A sum of squares for the ionic Hubbard model on an open chain of four sites

The operator cᵢσ removes an electron of spin σ, with nᵢσ = c†ᵢσcᵢσ and nᵢ = nᵢ↑ + nᵢ↓. Summing over both spins, over all sites and over the bonds 1–2, 2–3, 3–4, H = −Σ t(c†ᵢσcⱼσ + h.c.) + Σ U nᵢ↑nᵢ↓ + Σ ε nᵢ. There are N particles. Enclose the lowest eigenvalue E₀ for
  t = 3 on 2–3 and 1 elsewhere; U = 8; ε = 0 on sites 1, 4 and −2 elsewhere; N = 4

Bounds are rounded outwards (lower ones down, upper ones up). Unless stated otherwise, percentages come from the rounded numbers as printed.

The aim is to write the energy as a constant plus squares A†A, whose means cannot be negative. H is unchanged by complex conjugation, ↑ ↔ ↓ and the site permutation (1 4)(2 3). Average the ground state over the group that these generate, and write ≃ between operators that then have equal means. Then H ≃ −8n₂↑ − 8c†₁↑c₂↑ − 12c†₂↑c₃↑ + 16n₁↑n₁↓ + 16n₂↑n₂↓. Take
  A₁ = 7c₂↑ − 4c₃↑ + 4c₄↑ − 10n₃↓c₃↑ − 3n₄↓c₄↑
    A₁†A₁ = 49n₂↑ + 16n₃↑ + 16n₄↑ + 180n₃↑n₃↓ − 15n₄↑n₄↓ − (28c†₂↑c₃↑ − 28c†₂↑c₄↑ + 16c†₃↑c₄↑ + 70n₃↓c†₂↑c₃↑ + 40n₃↓c†₃↑c₄↑ + 21n₄↓c†₂↑c₄↑ − 12n₄↓c†₃↑c₄↑ − 30n₃↓n₄↓c†₃↑c₄↑ + h.c.) ≃ 16n₁↑ + 65n₂↑ − 32c†₁↑c₂↑ + 56c†₁↑c₃↑ − 56c†₂↑c₃↑ − 15n₁↑n₁↓ + 180n₂↑n₂↓ + 24n₁↑c†₁↓c₂↓ − 42n₁↑c†₁↓c₃↓ − 80n₂↑c†₁↓c₂↓ − 140n₂↑c†₂↓c₃↓ + 60n₁↑n₂↑c†₁↓c₂↓
  A₂ = 4c†₂↑ + 9c†₃↑ + 7c†₄↑ − 6n₃↓c†₃↑ − 5n₄↓c†₄↑
    A₂†A₂ = 146 − 16n₂↑ − 81n₃↑ − 72n₃↓ − 49n₄↑ − 45n₄↓ + 72n₃↑n₃↓ + 45n₄↑n₄↓ − (36c†₂↑c₃↑ + 28c†₂↑c₄↑ + 63c†₃↑c₄↑ − 24n₃↓c†₂↑c₃↑ − 42n₃↓c†₃↑c₄↑ − 20n₄↓c†₂↑c₄↑ − 45n₄↓c†₃↑c₄↑ + 30n₃↓n₄↓c†₃↑c₄↑ + h.c.) ≃ 146 − 94n₁↑ − 169n₂↑ − 126c†₁↑c₂↑ − 56c†₁↑c₃↑ − 72c†₂↑c₃↑ + 45n₁↑n₁↓ + 72n₂↑n₂↓ + 90n₁↑c†₁↓c₂↓ + 40n₁↑c†₁↓c₃↓ + 84n₂↑c†₁↓c₂↓ + 48n₂↑c†₂↓c₃↓ − 60n₁↑n₂↑c†₁↓c₂↓
  A₃ = c†₄↓c₃↓ − 5n₄↑n₄↓
    A₃†A₃ = n₃↓ − n₃↓n₄↓ + 25n₄↑n₄↓ − (5n₄↑c†₃↓c₄↓ + h.c.) ≃ n₂↑ + 25n₁↑n₁↓ − n₁↑n₂↑ − 10n₁↑c†₁↓c₂↓
  A₄ = 2c†₂↑c†₂↓ + c†₂↑c†₃↓ (a Q condition, as squares of pairs c†c† are called)
    A₄†A₄ = 5 − 5n₂↑ − 4n₂↓ − n₃↓ + 4n₂↑n₂↓ + n₂↑n₃↓ − (2c†₂↓c₃↓ − 2n₂↑c†₂↓c₃↓ + h.c.) ≃ 5 − 10n₂↑ − 4c†₂↑c₃↑ + 4n₂↑n₂↓ + n₂↑n₃↓ + 4n₂↑c†₂↓c₃↓
  A₅ = 2c†₂↑c₂↓ − 3c†₂↑c₃↓ (a G condition, as squares of one-body operators are called)
    A₅†A₅ = 4n₂↓ + 9n₃↓ − 4n₂↑n₂↓ − 9n₂↑n₃↓ − (6c†₂↓c₃↓ − 6n₂↑c†₂↓c₃↓ + h.c.) ≃ 13n₂↑ − 12c†₂↑c₃↑ − 4n₂↑n₂↓ − 9n₂↑n₃↓ + 12n₂↑c†₂↓c₃↓
  (Σn − 4) ≃ −4 + 4n₁↑ + 4n₂↑, whose mean is 0
Let W = 2A₁†A₁ + 2A₂†A₂ + 23A₃†A₃ + 34A₄†A₄ + 4A₅†A₅ + 39(Σn − 4), and compare it with the energy term by term:
operator | coefficient in W | in 40H
c†₁↑c₂↑ | 2·(−32) + 2·(−126) = −316 | −320
c†₂↑c₃↑ | 2·(−56) + 2·(−72) + 34·(−4) + 4·(−12) = −440 | −480
n₁↑n₁↓ | 2·(−15) + 2·45 + 23·25 = 635 | 640
n₂↑n₂↓ | 2·180 + 2·72 + 34·4 + 4·(−4) = 624 | 640
n₂↑ | 2·65 + 2·(−169) + 23 + 34·(−10) + 4·13 + 39·4 = −317 | −320
n₂↑c†₂↓c₃↓ | 2·(−140) + 2·48 + 34·4 + 4·12 = 0 | 0
n₁↑c†₁↓c₃↓ | 2·(−42) + 2·40 = −4 | 0
c†₁↑c₃↑ | 2·56 + 2·(−56) = 0 | 0
n₁↑c†₁↓c₂↓ | 2·24 + 2·90 + 23·(−10) = −2 | 0
n₁↑n₂↑c†₁↓c₂↓ | 2·60 + 2·(−60) = 0 | 0
n₂↑c†₁↓c₂↓ | 2·(−80) + 2·84 = 8 | 0
n₁↑ | 2·16 + 2·(−94) + 39·4 = 0 | 0
n₁↑n₂↑ | 23·(−1) = −23 | 0
n₂↑n₃↓ | 34 + 4·(−9) = −2 | 0
1 | 2·146 + 34·5 + 39·(−4) = 306 | 0
So 40H ≃ W − 306 − 3n₂↑ − 4c†₁↑c₂↑ − 40c†₂↑c₃↑ + 5n₁↑n₁↓ + 23n₁↑n₂↑ + 16n₂↑n₂↓ + 2n₂↑n₃↓ + 2n₁↑c†₁↓c₂↓ + 4n₁↑c†₁↓c₃↓ − 8n₂↑c†₁↓c₂↓. As ⟨W⟩ ≥ 0 and products of n's have means in [0, 1] and the other terms in [−½, ½], E₀ ≥ (−306 − 3 − 2 − 20 − 1 − 2 − 4)/40 = −8.45.

For an upper bound, take the product (unnormalized; a ket lists its sites' occupations 0, ↑, ↓ or 2, and its own creation operators stand in the order of those sites, ↑ before ↓):
  |20↑⟩ − 3|↑20⟩ − 6|↑↑↓⟩ + 6|↑↓↑⟩ − 3|↑02⟩ + |02↑⟩ − |0↑2⟩ on sites 1, 2 and 3, with ⟨c†₁↑c₂↑⟩ = 3/31, ⟨c†₁↓c₂↓⟩ = 2/31, ⟨c†₂↑c₃↑⟩ = 12/31, ⟨c†₂↓c₃↓⟩ = 37/93, ⟨n₁↑n₁↓⟩ = 1/93, ⟨n₂↑n₂↓⟩ = ⟨n₃↑n₃↓⟩ = 10/93, ⟨n₂↑⟩ = 47/93, ⟨n₂↓⟩ = ⟨n₃↓⟩ = 46/93, ⟨n₃↑⟩ = 16/31
  |↑⟩ on site 4
The blocks are created one after another. Between two of them, hopping has mean 0, and densities are independent. This gives −2·(3/31) − 2·(2/31) − 6·(12/31) − 6·(37/93) = −156/31 from the hopping, 8·(1/93) + 16·(10/93) = 56/31 from the interaction and −2·(47/93) − 4·(46/93) − 2·(16/31) = −374/93 from the site terms. So ⟨H⟩ = −674/93 ≤ −7.2473.

Hence −8.45 ≤ E₀ ≤ −7.2473, a gap of 24% of the energy that the trial state gains by hopping (5.032). Numerically (uncertified) E₀ ≈ −7.5096, so the lower bound has 78% of the slack. Of the unrounded lower bound's slack in the ground state, in shares rounded to add up, the squares in turn hold 24%, 7%, 8%, 2%, 2%, and the leftover terms 57%.